Onsager's bound for 18 ions in an anisotropic harmonic trap

18 classical point ions move in three dimensions: 10 of kind A (charge q = 1), 6 of kind B (charge q = 2) and 2 of kind C (charge q = 3). A pair at distance r has the energy qq′/r, and the trap gives each particle q(2x² + 3y² + 4z²)/2. Enclose the lowest energy E₀.

Bounds are rounded outwards (lower ones down, upper ones up), and the balanced spring constants down. Gaps come from the printed bounds, and shares of the gap are rounded so that they add up.

Onsager's idea is to smear each charge over a ball of radius a. By Newton's theorem that can only lower the repulsions, and it adds the self-energy 3q²/(5a). The result is a charged fluid, whose energy is convex in its density, so it can't lie below the fluid's equilibrium.

The fluid. A uniform ellipsoid with charge Q = 28 cancels the trap if its semi-axes have the product 3Q/9 = 28/3 and its depolarizing factors are 2/9, 1/3 and 4/9. The semi-axes X, Y, Z = 2.8388, 2.05664, 1.59862 balance spring constants of 1.99999, 2.99999, 3.99998, just below the true ones, which keeps the bound valid. Its energy is 0.9Q² R_F(X², Y², Z²) = 705.6 × 0.464632 ≈ 327.84, with Carlson's elliptic integral.

Smearing also raises a particle's trap energy by (9/10)qa². The two costs are least at a³ = (1/3)q, when the ball has the fluid's density, and then total 0.9q²/a. The table uses the unrounded a.
kind | a | cost each | cost in all
A | 0.6934 | 1.29802 | 12.98
B | 0.8736 | 4.12097 | 24.73
C | 1 | 8.1 | 16.20
Subtracting 53.91 gives E₀ ≥ 273.93.

The best of 300 numerical descents gives 273.93 ≤ E₀ ≤ 274.94. Smearing adds 3.993 to each of its second moments Σqx², which the table compares with the fluid's.
axis | fluid's edge | farthest particle | fluid's moment | crystal's | smeared crystal's
x | 2.84 | 2.20 | 45.13 | 41.27 | 45.26
y | 2.06 | 1.46 | 23.69 | 19.84 | 23.83
z | 1.60 | 0.88 | 14.31 | 10.31 | 14.30

Overlapping balls account for 9.2% of the gap (uncertified, from unrounded values): 9 AA pairs within 1.39, the closest at 1.17 (0.6%); 19 AB pairs within 1.57, the closest at 1.27 (4.1%); 9 AC pairs within 1.69, the closest at 1.46 (1.2%); 5 BB pairs within 1.75, the closest at 1.45 (1.8%); 8 BC pairs within 1.87, the closest at 1.59 (1.4%) and 1 CC pair within 2.00, the closest at 1.83 (0.1%). The rest is the smeared crystal's energy above the fluid's. Relative to the correlation energy, 52.90, by which the crystal undercuts the 327.84 of the fluid, the gap is 1.9%. Other shapes, each at its best size, do no better:
smearing | lower bound | gap
hollow spheres | 271.24 | 7.0%
Gaussian clouds | 272.10 | 5.4%
balls of one radius, 0.852 | 272.93 | 3.8%

By the virial theorem the trap holds a third of E₀, so in any ground state its energy is between 91.31 and 91.65.